Model of an ion on its second red and first blue sidebands: fourth level of a sector

A doublet (σz = ±1, σ₊ = σ₋† = |↑⟩⟨↓|) couples to an untruncated oscillator a. In units of a's quantum,
H = a†a + 1.5σz + 0.6(a²σ₊ + a†²σ₋) + (a†σ₊ + aσ₋).
Enclose the fourth-lowest eigenvalue E among the states that H connects to |0,↑⟩ (no quanta).

Bounds are rounded outwards (lower ones down, upper ones up). Gaps come from the printed numbers.

aσ₋ annihilates |0,↑⟩, and a†²σ₋ and a†σ₊ alternately generate |0,↑⟩, |2,↓⟩, |3,↑⟩, |5,↓⟩, |6,↑⟩, …. In this chain d(n) = ⟨n|H|n⟩ and β(n) = ⟨n−1|H|n⟩², counting sites from 0.
|3j,↑⟩: d(2j) = 3j + 1.5, β(2j) = 3j.
|3j+2,↓⟩: d(2j+1) = (3j+2) − 1.5 = 3j + 0.5, β(2j+1) = 0.36(3j+2)(3j+1).
Thus d = 1.5, 0.5, 4.5, 3.5, 7.5, 6.5, 10.5, 9.5, … and β = 0, 0.72, 3, 7.2, 6, 20.16, 9, 39.6, ….

For any weight q > 0, a link can lower the energy by at most qψ(n)² + (β/q)ψ(n−1)², by a completed square. So H ≥ diag R, with R(n) = d(n) − q(n) − β(n+1)/q(n+1) and q(0) = 0. For the tail, q(2j) = 0.32(3j) and q(2j+1) = 0.6(3j+2) give
R(2j) = 3j + 1.5 − 0.32(3j) − 0.6(3j+1) = 0.24j + 0.9,
R(2j+1) = 3j + 0.5 − 0.6(3j+2) − 3.125 = 1.2j − 3.825.
Beyond site 17, R(n) ≥ R(18) = 3.06 ≥ x = 1.968, so there the pivots of H − x, eliminated inwards by p(n) = d(n) − x − β(n+1)/p(n+1), are at least q(n). From q(18) = 8.64, rounding down:
p(17): 22.532 − 27/8.64 → 19.407
p(16): 23.532 − 234/19.407 → 11.474
p(15): 19.532 − 24/11.474 → 17.44
p(14): 20.532 − 182.16/17.44 → 10.087
p(13): 16.532 − 21/10.087 → 14.45
p(12): 17.532 − 136.8/14.45 → 8.064
p(11): 13.532 − 18/8.064 → 11.299
p(10): 14.532 − 97.92/11.299 → 5.865
p(9): 10.532 − 15/5.865 → 7.974
p(8): 11.532 − 65.52/7.974 → 3.315
p(7): 7.532 − 12/3.315 → 3.912
p(6): 8.532 − 39.6/3.912 → −1.591
p(5): 4.532 + 9/1.591 → 10.188
p(4): 5.532 − 20.16/10.188 → 3.553
p(3): 1.532 − 6/3.553 → −0.157
p(2): 2.532 + 7.2/0.157 → 48.391
p(1): −1.468 − 3/48.391 → −1.53
p(0): −0.468 + 0.72/1.53 → 0.002
With three negative pivots, Sylvester's law of inertia allows at most three levels below x, so E ≥ 1.968.

Cutting the chain after site 17 can only raise each level (Ritz). At x = 1.971, rounding up:
p(17): 22.529 → 22.529
p(16): 23.529 − 234/22.529 → 13.143
p(15): 19.529 − 24/13.143 → 17.703
p(14): 20.529 − 182.16/17.703 → 10.24
p(13): 16.529 − 21/10.24 → 14.479
p(12): 17.529 − 136.8/14.479 → 8.081
p(11): 13.529 − 18/8.081 → 11.302
p(10): 14.529 − 97.92/11.302 → 5.866
p(9): 10.529 − 15/5.866 → 7.972
p(8): 11.529 − 65.52/7.972 → 3.311
p(7): 7.529 − 12/3.311 → 3.905
p(6): 8.529 − 39.6/3.905 → −1.611
p(5): 4.529 + 9/1.611 → 10.116
p(4): 5.529 − 20.16/10.116 → 3.537
p(3): 1.529 − 6/3.537 → −0.167
p(2): 2.529 + 7.2/0.167 → 45.643
p(1): −1.471 − 3/45.643 → −1.536
p(0): −0.471 + 0.72/1.536 → −0.002
Four are negative, so E < 1.971.

Likewise, with more digits and enough sites to converge, for levels 1 to 5:
level | uncoupled | lower | upper
1 | 0.5 | −0.8135 | −0.8134
2 | 1.5 | 0.3496 | 0.3497
3 | 3.5 | 1.4337 | 1.4338
4 | 4.5 | 1.9695 | 1.9696
5 | 6.5 | 2.7943 | 2.7944
Levels 3 and 4 stay at least 0.535 apart.

Levels 3 to 5 have the mean spacing D ≈ 0.680. Each row is a separate certificate, whose pivots keep more digits than the worked ones.
last site kept | lower (pivots) | upper (chain cut there) | gap/D | time
3 | −1.43 (tail) | 7.02 | 12 | 4 ms
6 | −0.23 (tail) | 2.89 | 4.6 | 4 ms
9 | 1.93 | 2.08 | 0.22 | 4 ms
14 | 1.9663 | 1.9725 | 0.0091 | 5 ms
18 | 1.969468 | 1.969534 | 9.7e-5 | 5 ms
23 | 1.969503861 | 1.969503884 | 3.4e-8 | 5 ms
(tail): set by the least R further out.

The uncertified eigenvector's largest weights are 51.6% on |0,↑⟩, 15.8% on |2,↓⟩ and 5.9% on |5,↓⟩, with ⟨a†a⟩ ≈ 3.87 and ⟨σz⟩ ≈ 0.297.